Charge transfer with three strictly correlated electrons on 9 sites of a honeycomb lattice

A finite lattice model has three electrons, at most one per site. Along two unit vectors at 60°, the sites are A (3,0), B (1,1), C (2,1), D (4,1), E (2,2), F (3,2), G (0,3), H (1,3), J (1,4):

     A
  B C   D
     E F
  G H
     J

The softened Coulomb pair energy 500/√(r² + 9) is rounded to w = 158, 144, 139, 125, 118, 109 at squared distances r² = 1, 3, 4, 7, 9, 12. For 0 ≤ x ≤ 0.5 the mean occupations are ρ = A 0.4, B x, C 0.3, D 0.5 − x, E 0.4, F 0.6 − x, G x, H 0.4, J 0.4. A plan is a mixture of configurations (lists of occupied sites) with these means, and V(x) is the least mean repulsion of any plan.

The pair energies are
    B   C   D   E   F   G   H   J
A 144 158 144 144 139 118 125 109
B     158 118 144 125 144 139 118
C         139 158 144 139 144 125
D             144 158 109 125 118
E                 158 144 158 144
F                     125 144 139
G                         158 144
H                             158

Lower bounds. For a potential u on the sites, let c be the least of repulsion minus summed u over the 84 configurations. Averaging over a plan gives V(x) ≥ c + Σ u_i ρ_i(x), a line of slope u_B + u_G − u_D − u_F. Each u below is optimal at the stated x, and a configuration that attains c is in brackets.
1. At x = 0, u = (25, 9, 44, 44, 68, 68, 0, 35, 14) has c = 441 − 161 = 280 (AEF) and Σuρ = 132.8 − 103x, so V ≥ 412.8 − 103x.
2. At x = 0.5, u = (19, 35, 54, 0, 59, 26, 35, 54, 19) has c = 406 − 113 = 293 (AEG) and Σuρ = 92.2 + 44x, so V ≥ 385.2 + 44x.
3. Lines 1 and 2 cross at x ≈ 0.19, where u = (10, 8, 34, 8, 49, 32, 2, 28, 0) has c = 397 − 59 = 338 (AEJ) and Σuρ = 68.2 − 30x, so V ≥ 406.2 − 30x.
4. Lines 1 and 3 cross at x ≈ 0.09, where u = (16, 4, 37, 25, 61, 51, 0, 30, 9) has c = 397 − 86 = 311 (AEJ) and Σuρ = 100.6 − 72x, so V ≥ 411.6 − 72x.
5. Lines 2 and 3 cross at x ≈ 0.28, where u = (9, 18, 39, 0, 54, 26, 28, 49, 19) has c = 406 − 91 = 315 (AEG) and Σuρ = 79.7 + 20x, so V ≥ 394.7 + 20x.
6. Lines 1 and 4 cross at x ≈ 0.04, where u = (20, 6, 39, 34, 63, 58, 0, 30, 9) has c = 441 − 141 = 300 (AEF) and Σuρ = 112.3 − 86x, so V ≥ 412.3 − 86x.
7. Lines 3 and 4 cross at x ≈ 0.13, where u = (8, 4, 32, 14, 53, 40, 0, 30, 6) has c = 397 − 67 = 330 (AEJ) and Σuρ = 79.4 − 50x, so V ≥ 409.4 − 50x.
8. Lines 3 and 5 cross at x = 0.23, where u = (4, 6, 30, 0, 45, 26, 16, 40, 12) has c = 397 − 61 = 336 (AEJ) and Σuρ = 65 − 4x, so V ≥ 401 − 4x.
9. Lines 2 and 5 cross at x ≈ 0.40, where u = (19, 28, 49, 0, 54, 26, 28, 49, 19) has c = 371 − 66 = 305 (ABJ) and Σuρ = 86.7 + 30x, so V ≥ 391.7 + 30x.
10. Lines 1 and 6 cross at x ≈ 0.03, where u = (23, 9, 42, 40, 66, 64, 0, 33, 12) has c = 441 − 153 = 288 (AEF) and Σuρ = 124.6 − 95x, so V ≥ 412.6 − 95x.
11. Lines 3 and 7 cross at x = 0.16, where u = (10, 6, 34, 10, 49, 34, 0, 26, 0) has c = 397 − 59 = 338 (AEJ) and Σuρ = 69.6 − 38x, so V ≥ 407.6 − 38x.
12. Lines 5 and 8 cross at x ≈ 0.26, where u = (6, 12, 36, 0, 51, 26, 22, 46, 16) has c = 427 − 103 = 324 (AEH) and Σuρ = 74 + 8x, so V ≥ 398 + 8x.
13. Lines 2 and 9 cross at x ≈ 0.46, where u = (19, 31, 52, 0, 57, 26, 31, 52, 19) has c = 406 − 107 = 299 (AEG) and Σuρ = 90 + 36x, so V ≥ 389 + 36x.

Upper bounds. At both ends, and wherever the highest line changes, a plan attains it:
x = 0: 0.2 AFJ + 0.2 CDJ + 0.2 DEH + 0.1 AEF + 0.1 AFH + 0.1 CEF + 0.1 DFH costs 0.2·387 + 0.2·382 + 0.2·427 + 0.1·441 + 0.1·408 + 0.1·460 + 0.1·427 = 412.8.
Lines 1 and 10, x = 0.2/8 = 0.025: 0.25 DEH + 0.225 AFJ + 0.175 CDJ + 0.15 AFH + 0.125 CEF + 0.025 AEF + 0.025 BDF + 0.025 DFG costs 0.25·427 + 0.225·387 + 0.175·382 + 0.15·408 + 0.125·460 + 0.025·441 + 0.025·401 + 0.025·392 = 410.225.
Lines 10 and 6, x = 0.3/9 = 1/30: 7/30 DEH + 0.2 AFJ + 0.2 CDJ + 1/6 AFH + 0.1 CEF + 1/30 AEF + 1/30 BEF + 1/30 DFG costs (7/30)·427 + 0.2·387 + 0.2·382 + (1/6)·408 + 0.1·460 + (1/30)·441 + (1/30)·427 + (1/30)·392 = 12283/30.
Lines 6 and 4, x = 0.7/14 = 0.05: 0.2 AFH + 0.2 AFJ + 0.2 CDJ + 0.2 DEH + 0.1 CEF + 0.05 BEF + 0.05 DEG costs 0.2·408 + 0.2·387 + 0.2·382 + 0.2·427 + 0.1·460 + 0.05·427 + 0.05·397 = 408.
Lines 4 and 7, x = 2.2/22 = 0.1: 0.3 AFH + 0.2 CDJ + 0.1 AEJ + 0.1 BEF + 0.1 CFJ + 0.1 DEG + 0.1 DEH costs 0.3·408 + 0.2·382 + 0.1·397 + 0.1·427 + 0.1·408 + 0.1·397 + 0.1·427 = 404.4.
Lines 7 and 11, x = 1.8/12 = 0.15: 0.2 AEJ + 0.2 AFH + 0.2 CFH + 0.15 DEG + 0.1 BDJ + 0.1 CDJ + 0.05 BEF costs 0.2·397 + 0.2·408 + 0.2·432 + 0.15·397 + 0.1·354 + 0.1·382 + 0.05·427 = 401.9.
Lines 11 and 3, x = 1.4/8 = 0.175: 0.25 AEJ + 0.25 CFH + 0.15 BDJ + 0.125 DEG + 0.1 AFH + 0.05 AFG + 0.05 CDH + 0.025 BEF costs 0.25·397 + 0.25·432 + 0.15·354 + 0.125·397 + 0.1·408 + 0.05·382 + 0.05·408 + 0.025·427 = 400.95.
Lines 3 and 8, x = 5.2/26 = 0.2: 0.3 AEJ + 0.3 CFH + 0.1 AFG + 0.1 BDH + 0.1 BDJ + 0.1 DEG costs 0.3·397 + 0.3·432 + 0.1·382 + 0.1·382 + 0.1·354 + 0.1·397 = 400.2.
Lines 8 and 12, x = 3/12 = 0.25: 0.4 AEJ + 0.2 BDH + 0.2 CFG + 0.1 CFH + 0.05 BFH + 0.05 DGH costs 0.4·397 + 0.2·382 + 0.2·408 + 0.1·432 + 0.05·408 + 0.05·392 = 400.
Lines 12 and 5, x = 3.3/12 = 0.275: 0.3 AEJ + 0.25 CFG + 0.2 BDH + 0.075 BFH + 0.05 AEH + 0.05 AHJ + 0.05 CEJ + 0.025 DGH costs 0.3·397 + 0.25·408 + 0.2·382 + 0.075·408 + 0.05·427 + 0.05·392 + 0.05·427 + 0.025·392 = 400.2.
Lines 5 and 9, x = 3/10 = 0.3: 0.3 AEJ + 0.2 BDH + 0.2 CFG + 0.1 AGH + 0.1 BFH + 0.1 CEJ costs 0.3·397 + 0.2·382 + 0.2·408 + 0.1·401 + 0.1·408 + 0.1·427 = 400.7.
Lines 9 and 13, x = 2.7/6 = 0.45: 0.25 AGH + 0.25 BEJ + 0.15 BCJ + 0.15 CFG + 0.1 AEH + 0.05 AEG + 0.05 BDH costs 0.25·401 + 0.25·406 + 0.15·401 + 0.15·408 + 0.1·427 + 0.05·406 + 0.05·382 = 405.2.
Lines 13 and 2, x = 3.8/8 = 0.475: 0.275 AGH + 0.225 BEJ + 0.175 BCJ + 0.125 AEG + 0.075 CFG + 0.05 BFH + 0.05 CEH + 0.025 BDH costs 0.275·401 + 0.225·406 + 0.175·401 + 0.125·406 + 0.075·408 + 0.05·408 + 0.05·460 + 0.025·382 = 406.1.
x = 0.5: 0.3 AGH + 0.2 BCJ + 0.2 BEJ + 0.1 AEG + 0.1 BEH + 0.1 CFG costs 0.3·401 + 0.2·401 + 0.2·406 + 0.1·406 + 0.1·441 + 0.1·408 = 407.2.
Mixing neighbouring plans attains it in between, so V is exact throughout. Its greatest sag below its end-to-end chord is 10.36, and relative to that the largest gap was 69% with 2 lines, 26% with 3 or 4, 9.3% with 5 to 8, 1.4% with 9 to 11 and 0.83% with 12.

At a kink two potentials are optimal, so their difference stops a combination of counts n from fluctuating:
x | slope | in every optimal plan
0.025 | −103 → −95 | n(BG) − n(DF) = −1
1/30 | −95 → −86 | n(G) − n(DF) = −1
0.05 | −86 → −72 | 2n(GHJ) − 2n(A) − 5n(F) − 7n(D) = −5, and also n(DF) = 1
0.1 | −72 → −50 | 11n(DF) + 8n(AE) + 5n(C) + 3n(J) = 19, and also n(BGHJ) = 1
0.15 | −50 → −38 | 3n(ABC) + 2n(G) − n(FJ) = 2, and also n(ABCG) = 1
0.175 | −38 → −30 | n(BGH) − n(DF) = 0
0.2 | −30 → −4 | 10n(G) + 9n(HJ) + 2n(B) + n(CE) − n(D) = 10, and also n(ACD) = 1
0.25 | −4 → 8 | 3n(DF) + 2n(A) + n(J) = 3, and also n(ADF) = 1
0.275 | 8 → 20 | n(BG) − n(DF) = 0
0.3 | 20 → 30 | n(ABC) = 1
0.45 | 30 → 36 | n(ADFJ) = 1
0.475 | 36 → 44 | 2n(BG) + n(CEH) = 3
For any bias b between −30 and −4, V(x) − bx is least at x = 0.2.